Raising a lower bound with dressed operators: 8 electrons in 7 orbitals of the cation CN=C=[OH+]

The cation C₂H₄NO⁺ (SMILES CN=C=[OH+], with its heavy atoms numbered from the left). Its heavy atoms lie in the xy plane. Bond lengths in Å: C1–N 1.39; N–C3 1.15. We keep 8 electrons in 7 localized RHF/6-31G* orbitals, and freeze the other 22. Filled in the mean field: 1 = σ(C1–N), 2 = pz(O), 3 = πz(N–C3), 4 = π(N–C3). Empty: 5 = π*(N–C3), 6 = πz*(N–C3), 7 = σ*(C1–N).

Let a_p and b_p remove an up and a down electron from orbital p, and E_pq = a_p†a_q + b_p†b_q. Then H = Σ h_pq E_pq + ½ Σ (pq|rs) (E_pq E_rs − δ_qr E_ps) is defined by these rounded integrals, with h_pq = h_qp and (pq|rs) = (qp|rs) = (rs|pq). Any others are set to zero. That can drop small repulsion integrals, apart from their mean field, which we add to h. With that and the rounding, this H is only a model of the active space. Energies are in millihartree.
h11 = −4296, h22 = −3086, h33 = −3911, h44 = −3883, h55 = −3353, h66 = −3286, h77 = −2775, h14 = 3, h17 = 552, h23 = −20, h26 = 174, h36 = −305, h45 = −325, h57 = 7
(11|11) = 798, (11|22) = 195, (11|33) = 504, (11|44) = 488, (11|55) = 436, (11|66) = 415, (11|77) = 679, (22|22) = 731, (22|33) = 275, (22|44) = 277, (22|55) = 355, (22|66) = 390, (22|77) = 174, (33|33) = 578, (33|44) = 523, (33|55) = 487, (33|66) = 510, (33|77) = 425, (44|44) = 564, (44|55) = 524, (44|66) = 477, (44|77) = 412, (55|55) = 544, (55|66) = 498, (55|77) = 371, (66|66) = 537, (66|77) = 354, (77|77) = 678
(13|13) = 39, (14|14) = 36, (15|15) = 33, (16|16) = 29, (17|17) = 154, (23|23) = 9, (25|25) = 5, (26|26) = 63, (34|34) = 24, (35|35) = 14, (36|36) = 135, (37|37) = 17, (45|45) = 145, (46|46) = 14, (47|47) = 15, (56|56) = 21, (57|57) = 17, (67|67) = 16
(11|17) = −87, (11|23) = −30, (11|26) = −52, (11|36) = 153, (11|45) = 157, (22|17) = −25, (22|23) = 10, (22|26) = 121, (22|36) = −71, (22|45) = −67, (33|17) = −116, (33|23) = −11, (33|26) = −62, (33|36) = 71, (33|45) = 62, (44|17) = −111, (44|23) = −6, (44|26) = −54, (44|36) = 50, (44|45) = 60, (55|17) = −98, (55|23) = 6, (55|26) = −40, (55|45) = −4, (66|17) = −92, (66|23) = 10, (66|26) = −41, (66|36) = −16, (66|45) = −12, (77|23) = −25, (77|26) = −43, (77|36) = 123, (77|45) = 126
(12|13) = −7, (12|16) = −6, (12|37) = 4, (12|67) = 4, (13|16) = 32, (13|27) = 4, (13|37) = −22, (13|67) = −22, (14|15) = 32, (14|47) = −20, (14|57) = −22, (15|47) = −19, (15|57) = −23, (16|27) = 4, (16|37) = −19, (16|67) = −20, (17|23) = 9, (17|26) = 14, (17|36) = −51, (17|45) = −53, (23|26) = −6, (23|36) = −31, (23|45) = −26, (24|35) = −3, (24|46) = −3, (25|34) = −4, (25|56) = −4, (26|36) = −4, (26|45) = −6, (27|37) = −3, (27|67) = −3, (34|35) = 6, (34|46) = 4, (34|56) = 18, (35|46) = 14, (36|45) = 112, (37|67) = 15, (46|56) = −3, (47|57) = 15

E₀ is the lowest energy of this finite-basis H for 8 electrons with total spin 0. ⟨H⟩ is linear in the moments γ_pq = ⟨E_pq⟩ and Γ(pq|rs) = ⟨E_pq E_rs⟩ − δ_qr γ_ps, the spin-free one- and two-electron reduced density matrices (RDMs). As H is real, we can take the state to be real, with γ_pq = γ_qp and Γ(pq|rs) = Γ(rs|pq) = Γ(qp|sr). Minimizing ⟨H⟩ over all values of the moments that meet a chosen set of necessary conditions is a semidefinite program, and gives a lower bound (the variational 2-RDM method, or bootstrap).

Our operators are the excitations E_pq, the triplet excitations M_pq = √6 b_p†a_q, the singlet pairs S_pq = b_q a_p + b_p a_q, the triplet pairs T_pq = √6 a_q a_p, the hole pairs S† and T†, and c_p = √2 a_p and c†. The square roots only clear fractions. Averaging a state over all directions of its spin leaves γ and Γ unchanged, so we always do so, for trial states too. Then γ and Γ determine the averages of our operators' products. Normal ordering gives
⟨M_pq†M_rs⟩ = 3δ_pr γ_qs − Γ(qp|rs) − 2Γ(qs|rp)
⟨S_pq†S_rs⟩ = Γ(pr|qs) + Γ(ps|qr)
⟨T_pq†T_rs⟩ = Γ(pr|qs) − Γ(ps|qr)
For holes, add 2δ_pq w_rs + 2δ_rs w_pq − δ_ps w_rq − δ_rq w_ps to each Γ(pq|rs), where w = δ − γ.

The N-representability conditions that we impose are:
- Sum rules, two for the number of electrons and one for the total spin: Σ γ_pp = 8, Σ_r Γ(pq|rr) = 7γ_pq and Σ_r Γ(pr|rq) = −2γ_pq.
- Box bounds: 0 ≤ γ_pp ≤ 2, 0 ≤ Γ(pp|qq) ≤ 4, and any other γ is within ±1 and Γ within ±2.
- ⟨A†A⟩ ≥ 0 for each single operator A above.
- The square O†O has ⟨O†O⟩ ≥ 0 for every real combination O of the operators in a chosen basis, so that their moment matrix ⟨A†B⟩ is positive semidefinite. It has a block for each type of operator, and the constant 1 counts as type E. Complete blocks give the P (S, T), Q (S†, T†) and G (E, M) conditions.

This H is small enough to diagonalize, so we do that first. To make a trial state, we take the main kets of the exact lowest state, and optimize and round their amplitudes. This trial state, which we don't normalize, gives an upper bound. In its kets, pq creates the singlet pair a_p†b_q† + a_q†b_p†, and pp creates a_p†b_p†.
ψ = 200|11 22 33 44⟩ − 23|11 22 33 55⟩ − 21|11 22 44 66⟩ − 13|22 33 44 77⟩ − 11|11 22 36 45⟩ − 7|11 33 44 66⟩ + 4|11 22 34 56⟩ − 4|11 22 36 44⟩ + 4|11 22 55 66⟩ − 3|11 22 33 66⟩ − 3|11 22 44 55⟩ − 3|13 22 44 67⟩ − 3|14 22 33 57⟩ − 3|22 33 44 55⟩ − 2|11 22 33 45⟩ − 2|11 22 36 55⟩ − 2|11 22 45 66⟩ − 2|11 23 44 66⟩ − 2|22 33 44 66⟩ + 2|22 33 55 77⟩ + |11 26 33 45⟩ + |17 22 33 45⟩ + |17 22 36 44⟩ − |17 22 36 55⟩ − |17 22 45 66⟩ − |17 26 33 44⟩ + |22 36 45 77⟩ + |22 44 66 77⟩
Its energy is U ≈ −18928.286, and its correlation energy, counted from its first ket, is 79. The orbitals hold 1.99, 2.00, 1.96, 1.95, 0.05, 0.05 and 0.01 electrons, each rounded separately. By the gap we mean U minus the lower bound, and by a gain or loss a rise or fall of the lower bound. We also solve with complete blocks beforehand, and use that bound and E₀ to judge our progress and decide when to stop.

We start with these operators in the basis:
Complete blocks: E, T
The bound is then −19001.5.

The solver's cost grows with the size of the moment matrix, so here we add dressed operators: fixed combinations of up to 6 terms, each of which takes only one row. To find candidates, we take the matrix that each block would have if it were complete, as 1 − θ times its value at the minimizer plus θ times its value in ψ. We search it for small submatrices with a negative eigenvalue, and round the lowest eigenvectors of the most promising. There are three ways to use each: imposing only its own square, adding it to the basis as one operator, so that it can mix with the others in its block, and adding each of its terms separately. Each way includes the one before. At each step we try each candidate as one operator, and keep the one that gains most. Afterwards we compare the three ways for the winner and a random sample of the others. Choices are made before rounding, and ties or very near ties are broken arbitrarily. Gains, losses and computed bounds follow from the rounded gaps, so a very small gain or loss shows as zero. Moments, matrix entries, weights and other diagnostics are each rounded from unrounded values, so they can disagree in the last digits, or show as zero when small. Numbers are computed in floating point unless they are called proved. Proved bounds are rounded outwards, and the windows between them come from the printed numbers, as do percentages. By the minimizer we mean the optimal moments, taken near their analytic centre if they aren't unique.

The dual solution is a certificate: it writes ⟨H⟩ as the bound plus nonnegative terms, such as weighted squares. A term's slack is its value in ψ, so the slacks add up to the gap and show where the bound, or ψ, falls short. In a tight certificate, an operator's square can therefore have a large weight only if the operator nearly annihilates ψ. A certificate's split into squares isn't unique, so squares that we quote in different places can come from different splits. If a square averages to −v at the minimizer, forcing it up to zero should raise the bound by about kv²/2, where k is its stiffness. A new operator often gains more than that, since it allows other squares too. One extra solve gives the stiffness of every square: 1/k = gᵀ(∇²Φ)⁻¹g, where g is the gradient of that average with respect to the independent moments, and Φ = −μ Σ log det is the interior-point solver's barrier, summed over the blocks and scalar inequalities, at the central path's point with μ = gap/200.

Step 1. The gap is 73.2. We try 18 candidates, and show 6.
The off-diagonal moments that lower the minimizer's energy most, relative to ψ, are Γ(45|45) = −0.44 (−0.22 in ψ; coefficient 145 in ⟨H⟩, counting every term with this moment), Γ(36|36) = −0.42 (−0.20 in ψ; coefficient 135 in ⟨H⟩) and Γ(17|17) = −0.32 (−0.13 in ψ; coefficient 154 in ⟨H⟩).
The minimizer has Γ(17|17) = −0.32 (−0.13 in ψ; coefficient 154 in ⟨H⟩), Γ(11|11) = 1.94 and Γ(77|77) = 0. For O = S77 + 0.2 S11,
⟨O†O⟩ = 2Γ(77|77) + 0.08Γ(11|11) + 0.8Γ(17|17) = 0.000 + 0.155 − 0.256 = −0.101, against 0.073 in ψ.
θ | O | ⟨O†O⟩ | in ψ | k | kv²/2 | gain from its square | as one operator | as separate terms
0.7 | M36 + M45 − 0.2 M54 − 0.2 M63 | −1.2 | 0.07 | 12 | 8.6 | 21.1 | 21.1 | 24.2
0 | S55 + 0.9 S66 + 0.8 S77 + 0.4 S33 + 0.4 S44 + 0.3 S11 | −1.9 | 0.83 | 4.1 | 7.4 | 5.5 | 5.5 | 24.3
0 | S77 + 0.2 S11 | −0.10 | 0.073 | 680 | 3.4 | 4.0 | 4.0 | 6.3
0 | S33† + S44† + 0.9 S22† + 0.7 S11† + 0.5 S55† + 0.5 S66† | −2.7 | 1.0 | 2.0 | 7.3 | 5.9 | 5.9 | 24.9
0 | T26† + T36† + 0.5 T45† | −0.11 | 0.003 | 120 | 0.7 | 1.0 | 1.0 | 1.1
0.7 | T26† + 0.9 T36† | −0.077 | 0.0039 | 200 | 0.6 | 0.9 | 0.9 | 0.9
We keep M36 + M45 − 0.2 M54 − 0.2 M63. To see why M36 and M63 go together, note that M36|11 22 44 66⟩ = −M63|11 22 33 44⟩. These kets have amplitudes −21 and 200 in ψ, so they cancel in M36 − 0.1 M63. Its square averages to 0.0065 in ψ, against 0.071 for M36 alone.

Step 2. The gap is 52.1. We try 19 candidates, and show 5.
Terms with most slack, taking at most one from each block: the square of E17 − 0.42 E33 − 0.41 E11 + 2.42 + … with weight 394 has 10; the square of M36 + M45 − 0.2 M54 − 0.2 M63 with weight 34 has 2.3.
Off the diagonal, the energy is lowered most by Γ(17|17) = −0.32 (−0.13 in ψ; coefficient 154 in ⟨H⟩), Γ(26|26) = −0.32 (−0.07 in ψ; coefficient 63 in ⟨H⟩), Γ(22|26) = −0.06 (0.00 in ψ; coefficient 242 in ⟨H⟩) and γ26 = −0.04 (0.00 in ψ; coefficient 348 in ⟨H⟩).
The minimizer has Γ(26|26) = −0.32 (−0.07 in ψ; coefficient 63 in ⟨H⟩), Γ(25|25) = −0.19 (0.00 in ψ; coefficient 5 in ⟨H⟩), Γ(35|35) = −0.21 (−0.03 in ψ; coefficient 14 in ⟨H⟩), Γ(22|22) = 1.93, Γ(23|23) = −0.02, Γ(33|33) = 1.89, Γ(36|36) = −0.25, Γ(55|55) = 0.01, Γ(56|56) = −0.02 and Γ(66|66) = 0. For O = S66 + 0.7 S55 + 0.2 S22 + 0.2 S33,
⟨O†O⟩ = 2Γ(66|66) + 0.98Γ(55|55) + 0.08Γ(22|22) + 0.08Γ(33|33) + 2.8Γ(56|56) + 0.8Γ(26|26) + 0.8Γ(36|36) + 0.56Γ(25|25) + 0.56Γ(35|35) + 0.16Γ(23|23) = 0.32 (diagonal) − 0.74 (cross terms) = −0.42, against 0.18 in ψ.
θ | O | ⟨O†O⟩ | in ψ | k | kv²/2 | gain from its square | as one operator | as separate terms
0.7 | M17 − 0.6 M45 − 0.5 M36 + 0.1 M54 + 0.1 M63 − 0.1 M71 | −0.40 | 0.007 | 81 | 6.5 | 14.1 | 17.5 | 19.7
0.7 | M17 − 0.1 M71 | −0.13 | 0.010 | 1000 | 8.5 | 9.9 | 17.2 | 17.2
0 | S77 + 0.2 S11 | −0.10 | 0.073 | 790 | 4.0 | 3.9 | 3.9 | 6.1
0 | S66 + 0.7 S55 + 0.2 S22 + 0.2 S33 | −0.42 | 0.18 | 17 | 1.5 | 3.2 | 3.2 | 5.0
0.7 | T26† + T36† − 0.8 T45† | −0.12 | 0.013 | 75 | 0.5 | 1.1 | 1.1 | 1.7
We keep M17 − 0.6 M45 − 0.5 M36 + 0.1 M54 + 0.1 M63 − 0.1 M71. Note that M17|22 33 44 77⟩ = −M71|11 22 33 44⟩. These kets have amplitudes −13 and 200 in ψ, so they cancel in M17 − 0.065 M71. Its square averages to 0.0028 in ψ, against 0.028 for M17 alone.

Step 3. The gap is 34.6. We try 19 candidates, and show 5.
Slack in each block or other part of the certificate, leaving out any that rounds to zero: box bounds 0.3, single operators 1.7, E 30.1, M 2.4, T 0.1.
Off the diagonal, the energy is lowered most by Γ(26|26) = −0.32 (−0.07 in ψ; coefficient 63 in ⟨H⟩), Γ(22|26) = −0.06 (0.00 in ψ; coefficient 242 in ⟨H⟩) and γ26 = −0.04 (0.00 in ψ; coefficient 348 in ⟨H⟩).
The minimizer has Γ(26|26) = −0.32 (−0.07 in ψ; coefficient 63 in ⟨H⟩). For A = M26, B = M45, C = M62 and D = M54,
⟨A†A⟩ = 3γ66 − 2Γ(22|66) − Γ(26|62) = 0
⟨A†B⟩ = −2Γ(24|56) − Γ(26|54) = −0.05, ⟨B†B⟩ = 3γ55 − 2Γ(44|55) − Γ(45|54) = 0.05
⟨A†C⟩ = −3Γ(26|26) = 0.96, ⟨B†C⟩ = −2Γ(25|46) − Γ(26|45) = 0.00, ⟨C†C⟩ = 3γ22 − 2Γ(22|66) − Γ(26|62) = 5.68
⟨A†D⟩ = −2Γ(25|46) − Γ(26|45) = 0.00, ⟨B†D⟩ = −3Γ(45|45) = 0.82, ⟨C†D⟩ = −2Γ(24|56) − Γ(26|54) = −0.05, ⟨D†D⟩ = 3γ44 − 2Γ(44|55) − Γ(45|54) = 5.71
So O = A + 0.4B − 0.2C − 0.1D has ⟨O†O⟩ = −0.20, against 0.18 in ψ.
θ | O | ⟨O†O⟩ | in ψ | k | kv²/2 | gain from its square | as one operator | as separate terms
0 | M26 + 0.4 M45 − 0.2 M62 − 0.1 M54 | −0.20 | 0.18 | 52 | 1.0 | 1.4 | 1.7 | 5.7
0.7 | S66 + 0.8 S55 + 0.1 S11 + 0.1 S22 + 0.1 S33 + 0.1 S44 | −0.57 | 0.048 | 15 | 2.4 | 6.0 | 6.0 | 8.4
0 | S22† + 0.2 S66† | −0.11 | 0.11 | 390 | 2.4 | 2.4 | 2.4 | 5.2
0 | T45† − 0.8 T36† | −0.066 | 0.013 | 85 | 0.2 | 0.3 | 0.3 | 0.3
0.7 | T36† + 0.8 T26† − 0.8 T45† | −0.10 | 0.013 | 92 | 0.5 | 0.5 | 0.5 | 0.9
We keep S66 + 0.8 S55 + 0.1 S11 + 0.1 S22 + 0.1 S33 + 0.1 S44. Note that S55|11 22 33 55⟩ = S44|11 22 33 44⟩. These kets have amplitudes −23 and 200 in ψ, so they cancel in S55 + 0.12 S44. Its square averages to 0.0035 in ψ, against 0.055 for S55 alone.

Step 4. The gap is 28.58. We try 19 candidates, and show 6.
Terms with most slack: the square of E26 − 0.95 E33 − 0.9 E44 + 5.56 + … with weight 175 has 6; the square of S66 + 0.8 S55 + 0.1 S11 + 0.1 S22 + … with weight 29 has 1.4; the square of M17 + 0.58 M36 + 0.48 M45 − 0.12 M54 + … with weight 22 has 1.4.
The minimizer has Γ(26|26) = −0.28 (−0.07 in ψ; coefficient 63 in ⟨H⟩), Γ(22|66) = 0.128 (0.09 in ψ), γ22 = 1.97, γ66 = 0.079 and Γ(26|62) = −0.02. For O = M26 − 0.1 M62,
⟨O†O⟩ = [3γ66 − 2Γ(22|66) − Γ(26|62)] + 0.01[3γ22 − 2Γ(22|66) − Γ(26|62)] + 0.6Γ(26|26) = 0.001 + 0.057 − 0.168 = −0.110, against 0.026 in ψ.
θ | O | ⟨O†O⟩ | in ψ | k | kv²/2 | gain from its square | as one operator | as separate terms
0 | M26 − 0.1 M62 | −0.11 | 0.026 | 180 | 1.1 | 1.12 | 1.76 | 2.09
0 | S55 + S77 + 0.2 S11 + 0.2 S44 + 0.1 S33 | −0.32 | 0.12 | 23 | 1.2 | 1.57 | 1.57 | 5.02
0.7 | S22† + S33† + 0.7 S11† + 0.2 S66† + 0.1 S77† | −0.42 | 0.027 | 10 | 0.88 | 1.70 | 1.70 | 5.35
0 | S22† + 0.1 S66† | −0.076 | 0.017 | 1400 | 4.0 | 3.44 | 3.44 | 3.58
0.7 | T45† + 0.8 T36† | −0.046 | 0.0025 | 570 | 0.60 | 1.02 | 1.02 | 1.05
0 | T34† − 0.07 T56† | −0.026 | 0.0046 | 2100 | 0.71 | 0.62 | 0.62 | 0.63
We keep S22† + 0.1 S66†. Since S22† puts an electron into the nearly full pz(O), it nearly annihilates ψ, and its square averages to only 0.0046 there.

Step 5. The gap is 25.14. We try 18 candidates, and show 5.
Slack by part: single operators 0.9, E 19.6, M 1.9, S 1.2, S† 1.1, T 0.4.
Off the diagonal, the energy is lowered most by Γ(17|17) = −0.19 (−0.13 in ψ; coefficient 154 in ⟨H⟩), Γ(22|26) = −0.04 (0.00 in ψ; coefficient 242 in ⟨H⟩), Γ(45|45) = −0.28 (−0.22 in ψ; coefficient 145 in ⟨H⟩) and γ36 = −0.015 (−0.027 in ψ; coefficient −610 in ⟨H⟩).
The minimizer has Γ(34|65) = −0.05 (−0.01 in ψ; coefficient 36 in ⟨H⟩) and Γ(44|66) = 0.14 (0.07 in ψ). For A = M46, B = M35 and C = M25,
⟨A†A⟩ = 3γ66 − 2Γ(44|66) − Γ(46|64) = 0
⟨A†B⟩ = −2Γ(34|65) − Γ(35|64) = 0.11, ⟨B†B⟩ = 3γ55 − 2Γ(33|55) − Γ(35|53) = 0
⟨A†C⟩ = −2Γ(24|65) − Γ(25|64) = −0.05, ⟨B†C⟩ = −2Γ(23|55) − Γ(25|53) = −0.01, ⟨C†C⟩ = 3γ55 − 2Γ(22|55) − Γ(25|52) = 0.05
So O = A − 0.9B + 0.2C has ⟨O†O⟩ = −0.21, against 0.045 in ψ.
θ | O | ⟨O†O⟩ | in ψ | k | kv²/2 | gain from its square | as one operator | as separate terms
0 | M46 − 0.9 M35 + 0.2 M25 | −0.21 | 0.045 | 41 | 0.90 | 1.05 | 1.05 | 1.08
0.7 | M45 + 0.5 M26 − 0.1 M54 | −0.11 | 0.008 | 70 | 0.42 | 0.31 | 0.72 | 1.27
0 | S11† + 0.8 S44† + 0.7 S33† + 0.3 S55† + 0.2 S66† + 0.2 S77† | −0.50 | 0.25 | 21 | 2.6 | 3.37 | 3.40 | 7.71
0 | T34† − 0.4 T24† − 0.1 T56† | −0.040 | 0.014 | 300 | 0.24 | 0.27 | 0.27 | 0.69
0.7 | T34† − 0.5 T24† − 0.06 T56† | −0.045 | 0.0034 | 220 | 0.22 | 0.25 | 0.25 | 0.69
We keep S11† + 0.8 S44† + 0.7 S33† + 0.3 S55† + 0.2 S66† + 0.2 S77†. Since S33† puts an electron into the nearly full πz(N–C3), it nearly annihilates ψ, and its square averages to only 0.045 there.

Step 6. The gap is 21.74. We try 15 candidates, and show 5.
The minimizer has Γ(33|44) = 3.811 (3.843 in ψ) and Γ(35|46) = 0.12 (0.07 in ψ; coefficient 28 in ⟨H⟩). For A = T34† and B = T56†,
⟨A†A⟩ = 6 − 3γ33 − 3γ44 + Γ(33|44) − Γ(34|43) = 0
⟨A†B⟩ = Γ(35|46) − Γ(36|45) = 0.42, ⟨B†B⟩ = 6 − 3γ55 − 3γ66 + Γ(55|66) − Γ(56|65) = 5.69
So O = A − 0.1B has ⟨O†O⟩ = −0.027, against 0.015 in ψ.
θ | O | ⟨O†O⟩ | in ψ | k | kv²/2 | gain from its square | as one operator | as separate terms
0 | M35 − M46 + 0.1 M53 − 0.1 M64 | −0.20 | 0.024 | 47 | 0.94 | 1.02 | 1.02 | 1.17
0.7 | M26 − 0.7 M22 + 0.4 M45 − 0.05 M54 − 0.04 M62 | −0.16 | 0.002 | 83 | 1.1 | 1.32 | 1.42 | 2.68
0.7 | M26 − 0.9 M22 | −0.14 | 0.008 | 93 | 0.91 | 0.86 | 1.19 | 1.23
0 | S66 − 0.4 S55 + 0.1 S22 + 0.1 S33 | −0.12 | 0.025 | 86 | 0.62 | 0.74 | 0.77 | 0.93
0 | T34† − 0.1 T56† | −0.027 | 0.015 | 1800 | 0.66 | 0.60 | 0.60 | 0.75
We keep M26 − 0.7 M22 + 0.4 M45 − 0.05 M54 − 0.04 M62. Note that M26|11 33 44 66⟩ = −M62|11 22 33 44⟩. These kets have amplitudes −7 and 200 in ψ, so they cancel in M26 − 0.035 M62. Its square averages to 0.00078 in ψ, against 0.0075 for M26 alone.

Step 7. The gap is 20.32. We try 17 candidates, and show 5.
Terms with most slack: the square of S11† + 0.9 S22† + 0.8 S44† + 0.7 S33† + … with weight 13 has 4.1; the square of E11 + 0.89 E77 + 0.75 E33 − 4.86 + … with weight 301 has 2.6.
The minimizer has Γ(34|34) = 0.036 (0.006 in ψ; coefficient 24 in ⟨H⟩), Γ(33|33) = 1.915 (1.938 in ψ), γ33 = 1.957, γ44 = 1.954 and Γ(44|44) = 1.925. For O = S33† − 0.8 S44†,
⟨O†O⟩ = [4 − 4γ33 + 2Γ(33|33)] + 0.64[4 − 4γ44 + 2Γ(44|44)] − 3.2Γ(34|34) = 0.002 + 0.022 − 0.115 = −0.091, against 0.060 in ψ.
θ | O | ⟨O†O⟩ | in ψ | k | kv²/2 | gain from its square | as one operator | as separate terms
0 | S66 − 0.5 S55 + 0.1 S33 | −0.083 | 0.015 | 73 | 0.25 | 0.40 | 0.57 | 0.60
0 | S66 + 0.6 S77 + 0.1 S11 + 0.1 S22 + 0.1 S33 | −0.12 | 0.032 | 74 | 0.53 | 0.83 | 0.95 | 2.13
0 | S33† − 0.8 S44† | −0.091 | 0.060 | 46 | 0.19 | 0.22 | 0.35 | 1.43
0 | S26† + 0.9 S22† | −0.033 | 0.0041 | 780 | 0.42 | 0.70 | 1.97 | 2.07
0 | T34† − 0.1 T56† | −0.025 | 0.015 | 1600 | 0.50 | 0.46 | 0.46 | 0.59
We keep S26† + 0.9 S22†.

Step 8. The gap is 18.35. We try 18 candidates, and show 5.
Slack by part: single operators 1.0, E 10.3, M 1.9, S 0.9, S† 3.8, T 0.5.
Off the diagonal, the energy is lowered most by Γ(36|45) = −0.30 (−0.25 in ψ; coefficient 224 in ⟨H⟩), γ26 = −0.019 (−0.001 in ψ; coefficient 348 in ⟨H⟩), Γ(22|26) = −0.021 (−0.001 in ψ; coefficient 242 in ⟨H⟩) and Γ(17|17) = −0.159 (−0.129 in ψ; coefficient 154 in ⟨H⟩).
The minimizer has Γ(33|33) = 1.918 (1.938 in ψ), γ33 = 1.959, γ66 = 0.05, Γ(36|36) = −0.23 and Γ(66|66) = 0.01. For O = S33† + 0.1 S66†,
⟨O†O⟩ = [4 − 4γ33 + 2Γ(33|33)] + 0.01[4 − 4γ66 + 2Γ(66|66)] + 0.4Γ(36|36) = 0.000 + 0.038 − 0.092 = −0.054, against 0.0024 in ψ.
θ | O | ⟨O†O⟩ | in ψ | k | kv²/2 | gain from its square | as one operator | as separate terms
0 | M46 − 0.8 M35 + 0.3 M25 − 0.1 M53 | −0.15 | 0.026 | 40 | 0.45 | 0.60 | 0.60 | 0.71
0.7 | S66 + 0.5 S77 − 0.2 S55 + 0.1 S33 + 0.05 S11 + 0.04 S22 | −0.12 | 0.004 | 88 | 0.63 | 0.98 | 1.06 | 2.38
0 | S33† + 0.1 S66† | −0.054 | 0.0024 | 270 | 0.39 | 0.36 | 0.66 | 0.79
0.7 | T34† − 0.06 T56† | −0.031 | 0.0035 | 3200 | 1.5 | 0.68 | 0.68 | 0.70
0 | T34† − 0.3 T24† − 0.1 T56† | −0.035 | 0.014 | 520 | 0.32 | 0.44 | 0.44 | 0.71
We keep S66 + 0.5 S77 − 0.2 S55 + 0.1 S33 + 0.05 S11 + 0.04 S22. Note that S77|22 33 44 77⟩ = S11|11 22 33 44⟩. These kets have amplitudes −13 and 200 in ψ, so they cancel in S77 + 0.065 S11. Its square averages to 0.00013 in ψ, against 0.017 for S77 alone.

Step 9. The gap is 17.29. We try 17 candidates, and show 5.
The minimizer has Γ(33|55) = 0.087 (0.072 in ψ), Γ(36|45) = −0.297 (−0.25 in ψ; coefficient 224 in ⟨H⟩), γ44 = 1.96, γ55 = 0.047, Γ(35|46) = 0.10, Γ(35|53) = −0.035, Γ(44|66) = 0.10 and Γ(46|64) = −0.04. For O = M35 − 0.1 M64,
⟨O†O⟩ = [3γ55 − 2Γ(33|55) − Γ(35|53)] + 0.01[3γ44 − 2Γ(44|66) − Γ(46|64)] + 0.2[Γ(35|46) + 2Γ(36|45)] = 0.002 + 0.057 − 0.099 = −0.040, against 0.0076 in ψ.
θ | O | ⟨O†O⟩ | in ψ | k | kv²/2 | gain from its square | as one operator | as separate terms
0 | M17 − 0.08 M71 | −0.0067 | 0.0041 | 18000 | 0.40 | 0.45 | 1.13 | 1.46
0.7 | M35 − 0.4 M25 − 0.4 M46 − 0.1 M64 | −0.10 | 0.010 | 57 | 0.29 | 0.44 | 0.44 | 0.70
0 | M35 − 0.1 M64 | −0.040 | 0.0076 | 310 | 0.25 | 0.44 | 0.44 | 0.47
0.7 | S55 + 0.7 S77 + 0.1 S11 + 0.1 S44 + 0.02 S33 | −0.10 | 0.009 | 71 | 0.36 | 0.85 | 1.01 | 1.32
0 | S44† + 0.1 S55† | −0.048 | 0.0035 | 190 | 0.22 | 0.35 | 0.54 | 1.27
We keep M17 − 0.08 M71.

Step 10. The gap is 16.16. We try 18 candidates, and show 5.
The minimizer has Γ(33|55) = 0.095 (0.072 in ψ) and Γ(34|65) = −0.022 (−0.005 in ψ; coefficient 36 in ⟨H⟩). For A = M35, B = M46 and C = M64,
⟨A†A⟩ = 3γ55 − 2Γ(33|55) − Γ(35|53) = 0
⟨A†B⟩ = −2Γ(34|65) − Γ(35|64) = 0.051, ⟨B†B⟩ = 3γ66 − 2Γ(44|66) − Γ(46|64) = 0.03
⟨A†C⟩ = −Γ(35|46) − 2Γ(36|45) = 0.49, ⟨B†C⟩ = −3Γ(46|46) = 0.11, ⟨C†C⟩ = 3γ44 − 2Γ(44|66) − Γ(46|64) = 5.73
So O = A − 0.5B − 0.1C has ⟨O†O⟩ = −0.073, against 0.013 in ψ.
θ | O | ⟨O†O⟩ | in ψ | k | kv²/2 | gain from its square | as one operator | as separate terms
0 | M35 − 0.1 M64 | −0.040 | 0.0076 | 320 | 0.26 | 0.44 | 0.44 | 0.47
0 | M35 − 0.5 M46 − 0.1 M64 | −0.073 | 0.013 | 130 | 0.35 | 0.59 | 0.59 | 0.65
0.7 | S55 + 0.9 S77 + 0.1 S11 + 0.1 S44 + 0.03 S33 | −0.10 | 0.007 | 55 | 0.28 | 0.62 | 0.69 | 0.93
0 | S33† − 0.6 S44† + 0.5 S22† − 0.5 S23† + 0.1 S66† | −0.12 | 0.015 | 22 | 0.16 | 0.24 | 0.27 | 1.31
0.7 | T34† − 0.4 T24† − 0.06 T56† | −0.039 | 0.0034 | 370 | 0.28 | 0.30 | 0.30 | 0.55
We keep S55 + 0.9 S77 + 0.1 S11 + 0.1 S44 + 0.03 S33.

With 10 dressed operators, the bound is −18943.76 and the gap is 15.47. We stop here to keep the program small. The operators' squares alone would leave a gap of 17.64, and their separate terms (24 operators) would leave 11.44.
For comparison, a greedy search with up to 10 plain operators picks these, with the gap after each: M36, M45, M54 and M63 → 49.0; M17 and M71 → 32.4; S22† and S66† → 26.90; S26† → 23.79; S55† → 23.15.

Completing every block, which gives all of P, Q and G, would leave a gap of 6.73. Adding the T1 and T2 conditions as well, ⟨O†O + OO†⟩ ≥ 0 for every cubic O, would leave 1.510.

The sum-of-squares certificate for the conditions that we chose, rounded to rational numbers and verified in exact arithmetic, proves E₀ ≥ −18943.76. These are some of its main squares:
weight | operator | slack
484 | E17 − 0.16 E33 − 0.15 E44 + 0.79 + … | 0.7
281 | E11 + 0.97 E77 + 0.62 E45 − 3.13 + … | 1.5
145 | E45 + 0.32 E44 + 0.25 E33 − 1.11 + … | 0.6
129 | E26 − 0.21 E33 + 0.2 E36 + 0.77 + … | 0.5
118 | E36 + 0.48 E33 + 0.33 E44 − 1.58 + … | 0.7
57 | E56 + 0.69 E43 − 0.19 E65 − 0.18 E42 + … | 0.4

With the trial state, we have proved −18943.76 ≤ E₀ ≤ −18928.28, a window of 15.48, or 20% of ψ's correlation energy. Our earlier diagonalization gave E₀ ≈ −18929.37, so the lower bound is off by 14.39 and the upper by 1.09.